Ground state of 28 particles with the inverse-cube repulsion 1/r³ on a prolate spheroid

28 identical classical particles lie on the spheroid ρ² + (z/1.5)² = 1 (ρ is the distance from the z axis). Each of the 378 pairs adds v = 1/r³, with r the straight-line distance. Enclose the lowest energy E₀ over all configurations.

Bounds are rounded outwards (lower ones down, upper ones up). Gaps come from the printed bounds.

The tangent in r² at r = 2.16 gives v ≥ 0.24807 − 0.031903r² (rounded outwards). All points lie in a ball of squared radius 2.25, so Σ_pairs r² ≤ 1764, and E₀ ≥ 37. A regular 28-gon at ρ = 1 has the distances 0.224, 0.445, 0.661, 0.868, 1.064, 1.247, 1.414, 1.564, 1.693, 1.802, 1.888, 1.95, 1.987, 2. Unrounded, they give v = 89.1, 11.3, 3.47, 1.53, 0.830, 0.516, 0.354, 0.262, 0.206, 0.171, 0.149, 0.135, 0.127, 0.125, so E₀ ≤ 3030.

The best of 600 numerical descents (point group D2), with its particles grouped by place on the meridian, and with distances and energies from the unrounded positions:
particles | ρ | z | azimuths φ (°) | nearest r | Σv within
2 | 0.364 | 1.397 | 143 323 | 0.728 | 2.59
2 | 0.666 | 1.118 | 61 241 | 0.766 | 0.42
4 | 0.81 to 0.86 | 0.76 to 0.88 | 0 125 180 305 | 0.76 to 0.77 | 5.16
4 | 0.96 to 0.97 | 0.34 to 0.42 | 33 81 213 261 | 0.76 to 0.77 | 4.74
2 | 0.996 | 0.128 | 161 341 | 0.795 | 0.13
2 | 0.996 | −0.128 | 116 296 | 0.795 | 0.13
4 | 0.96 to 0.97 | −0.42 to −0.34 | 16 64 196 244 | 0.76 to 0.77 | 4.74
4 | 0.81 to 0.86 | −0.88 to −0.76 | 97 152 277 332 | 0.76 to 0.77 | 5.16
2 | 0.666 | −1.118 | 36 216 | 0.766 | 0.42
2 | 0.364 | −1.397 | 134 314 | 0.728 | 2.59
Pairs between rows add 181.80. The total, verified and rounded up, gives E₀ ≤ 207.9.

Let K(x, x′) = Σ_m K_m(s, s′) cos m(φ − φ′), s being the place on the meridian. If each K_m is a positive semidefinite form in a few functions of s, then Σ_ij K, with i = j included, is a sum of squares. Subtracting it and sharing the one-body terms among the pairs gives E₀ ≥ 378 min [v − 2K(x, x′) + W(x) + W(x′)] with W = −K(x, x)/27. With functions adapted to the trial configuration above, a semidefinite program picks K at sampled positions, and the minimum is then bounded rigorously on small cells that cover all positions. Its dual, the relaxed optimum, is a pair distribution that no configuration need have. The table gives its (uncertified) particle count and mean z in zones cut midway between the rows above, omitting zones with under 0.01 and merging neighbours whose means nearly coincide. Gaps are relative to 28a|v′(a)| = 187, with a = 0.766 the median nearest distance.
functions for m = 0, 1, … | relaxed optimum | lower bound | gap | seconds
6 3 2 | 5.33 at 1.25, 0.21 at 0.79, 8.13 at 0.38, 0.44 at 0.07, 0.15 at −0.13, 8.2 at −0.38, 0.19 at −0.79, 5.35 at −1.25 | 133.6 | 40% | 3.9
7 5 4 2 1 | 1.72 at 1.43, 0.35 at 1.12, 6.86 at 0.89, 0.38 at 0.39, 9.23 at 0.01, 0.53 at −0.37, 6.71 at −0.89, 0.53 at −1.1, 1.69 at −1.43 | 174.7 | 18% | 5.7
10 8 6 5 4 3 1 | 2.37 at 1.36, 0.98 at 1.12, 4.69 at 0.83, 2.84 at 0.48, 3.16 at 0.11, 2.97 at −0.1, 3.2 at −0.48, 4.5 at −0.85, 1.07 at −1.15, 2.22 at −1.37 | 201.9 | 3.2% | 6.1
13 11 10 9 8 6 5 4 2 1 | 1.85 at 1.38, 2.15 at 1.15, 3.89 at 0.81, 3.52 at 0.43, 2.78 at 0.13, 2.09 at −0.14, 3.94 at −0.41, 3.68 at −0.82, 2.22 at −1.14, 1.88 at −1.38 | 205.5 | 1.3% | 9.0
13 12 12 11 9 8 7 5 4 3 1 | 1.95 at 1.38, 2.15 at 1.14, 3.98 at 0.79, 3.48 at 0.41, 2.5 at 0.13, 2.36 at −0.14, 3.72 at −0.42, 3.72 at −0.8, 2.15 at −1.13, 1.99 at −1.38 | 205.6 | 1.2% | 8.7

A harmonic costs nothing on a thin ring where its own sum vanishes. On the trial's first row of 4, the unrounded angles give Σ_ij cos m(φ − φ′) = 0, 5.22, 0, 1.93, 0, 14.99, 0, 9.21, 0, 0.16 for m = 1 to 10. Of the best kernel's gap of 2.3 (with shares from unrounded values), 17% is the trial's Σ_ij K, led by m = 2 (9%) and m = 4 (6%). Passing from sampled positions to whole cells loses 29%, and the rest is pairs above the minimum.

The number n of particles with |z| < 1.5 cos(7π/16) ≈ 0.293 is 4 in the trial and 6.19 in the best kernel's relaxed optimum. Adding up the table's zones by their means would give 4.86, but the cut runs through a zone. Once n is fixed, pairs with two, one or no particles there can have separate minima. For n = 4 a new kernel gives 6 × 0.5445 + 96 × 0.5438 + 276 × 0.5438 ≥ 205.5. One more kernel is made for n = 0 to 3 together and one for n = 5 to 28 together (20 s in all), and each n takes the best bound from any kernel, the earlier ones included:
n | E, at least
0 to 19 | 205.6
20 to 25 | 205.7
26 to 28 | 205.8
No value of n is ruled out. In all, 205.6 ≤ E₀ ≤ 207.9, a gap of 1.2% against the tangent's 91%.